Certifying the spin gap of a seven-site cluster with nine bonds in the Hubbard model

The seven sites have one orbital each, and the nine bonds are 1–2–3–4, 5–6, 1–3, 1–7, 2–4, 2–5 and 3–5. The Hamiltonian is H = −t Σ hᵢⱼ + U Σ nᵢ↑nᵢ↓, where hᵢⱼ = Σσ (c†ᵢσ cⱼσ + h.c.) hops along a bond. Here t = 1 and U = 1, so energies are in units of t.

For six electrons in this finite lattice model, E(S) is the lowest energy with total spin S. Which spin lies lowest, and by how much?

Bounds are rounded outwards (lower ones down, upper ones up). Gaps and percentages come from the rounded numbers.

The one-electron levels are −3.092, −1, −0.599, 0.491, 1 (twice) and 2.200, so six free electrons close a shell below a gap of 1.090. Site by site, the frontier orbitals are (0.30, −0.16, −0.16, −0.53, 0.30, 0.50, 0.50) at −0.599 and (0.22, 0.17, 0.17, −0.68, 0.22, −0.44, −0.44) at 0.491.

S | multiplets | free electrons | E(S) ≤ (numerical eigenvector)
0 | 490 | −9.38 | −8.184
1 | 588 | −8.29 | −7.319
2 | 140 | −6.29 | −5.789
3 | 7 | −2.20 | −2.200

The trial states suggest Δ = E(1) − E(0) ≈ 0.865, but a positive lower bound on Δ needs a lower bound on E(1) above −8.184. We minimize ⟨H⟩ over moments for which ⟨A†B⟩ is a positive semidefinite matrix, and verify the dual solution in interval arithmetic. The sector enters as ⟨A†Z⟩ = 0 for Z = Σnᵢ − 6 and the total Sᶻ − S and S⁺, which annihilate a multiplet's top state. Moments are averaged over the four permutations of the sites that preserve H. Rung 0 draws A and B from 1, cᵢσ, nᵢ, nᵢ↑nᵢ↓, cᵢ↑cᵢ↓ and the spins Sᵢ, and each later rung adds a family, all together with adjoints, spin-rotated images and i ↔ j.

rung | added | moments | seconds | E(0) ≥ | E(1) ≥ | Δ ≥ | Δ ≤
0 | – | 75 and 133 | 0.1 | −9.382 | −8.293 | −0.109 | 2.063
1 | nᵢ↓cᵢ↑ on the 7 sites | 102 and 187 | 0.1 | −8.245 | −7.428 | 0.756 | 0.926
2 | Sᶻᵢcⱼ↑ + S⁻ᵢcⱼ↓ on the 9 bonds | 191 and 380 | 0.3 | −8.203 | −7.363 | 0.821 | 0.884
3 | Sᶻᵢcₖ↑ + S⁻ᵢcₖ↓ on the 7 pairs i, k two bonds apart | 300 and 634 | 0.8 | −8.194 | −7.351 | 0.833 | 0.875
4 | c†c and cc on all 21 pairs (the D, Q and G conditions) | 463 and 1048 | 2.1 | −8.188 | −7.323 | 0.861 | 0.869

Rung 1 is the first to prove Δ > 0, and the last bracket is 0.92% as wide as the expected gap. For the other spins, rung 0 without the condition on S⁺ gives E(S) ≥ −6.293 for all S ≥ 2. So the ground state is a singlet, and these bounds put every other spin at least 0.861 higher. Here the sectors are small enough for verified Cholesky factorizations of H − E. With the numerical eigenvectors they give −8.1846 ≤ E(0) ≤ −8.1845 and −7.3196 ≤ E(1) ≤ −7.3195, so 0.8649 ≤ Δ ≤ 0.8651. The differences of each rung's two lower bounds, 0.817, 0.840, 0.843 and 0.865 from rung 1 on, are only estimates. At rung 4, a rotation-invariant mixture with only ⟨S²⟩ ≥ 2 has 463 moments and gives E(1) ≥ −7.431, a loss of 0.108. Keeping Sᶻ = 1 but dropping the condition on S⁺ gives −7.323, with no loss at these digits.

Some uncertified moments at rung 4, beside the symmetry-averaged trial states', are:

moment | S = 0, optimum | S = 0, trial | S = 1, optimum | S = 1, trial
⟨Sᶻ₁⟩ | 0.000 | 0.000 | 0.050 | 0.050
⟨Sᶻ₂⟩ | 0.000 | 0.000 | 0.020 | 0.020
⟨Sᶻ₄⟩ | 0.000 | 0.000 | 0.388 | 0.388
⟨Sᶻ₆⟩ | 0.000 | 0.000 | 0.236 | 0.236
⟨h₁₂⟩ | 0.618 | 0.616 | 0.794 | 0.795
⟨h₁₇⟩ | 1.725 | 1.727 | 1.254 | 1.254
⟨h₂₃⟩ | 1.238 | 1.238 | 1.254 | 1.256
⟨h₂₄⟩ | 1.042 | 1.044 | 0.620 | 0.620
electrons per orbital at −1.000 | 1.974 | 1.975 | 1.954 | 1.956
electrons per orbital at −0.599 | 1.956 | 1.958 | 1.019 | 1.018
electrons per orbital at 0.491 | 0.040 | 0.038 | 0.979 | 0.980
electrons per orbital at 1.000 | 0.015 | 0.014 | 0.024 | 0.023

For other values of U the first rungs give these lower bounds on Δ.

U | E(0) ≤ | E(1) ≤ | difference | rung 1 | rung 2 | rung 3 | rung 4
−8 | −26.780 | −21.079 | 5.701 | 4.380 | 4.852 | 4.900 | 5.358
−2 | −12.604 | −10.844 | 1.760 | 1.378 | 1.526 | 1.564 | 1.737
2 | −7.247 | −6.557 | 0.690 | 0.387 | 0.589 | 0.614 | 0.674
4 | −5.972 | −5.514 | 0.458 | −0.164 | 0.281 | 0.326 | 0.406
8 | −4.699 | −4.449 | 0.250 | −0.659 | 0.000 | 0.069 | 0.161
16 | −3.777 | −3.654 | 0.123 | −0.830 | −0.158 | −0.069 | 0.018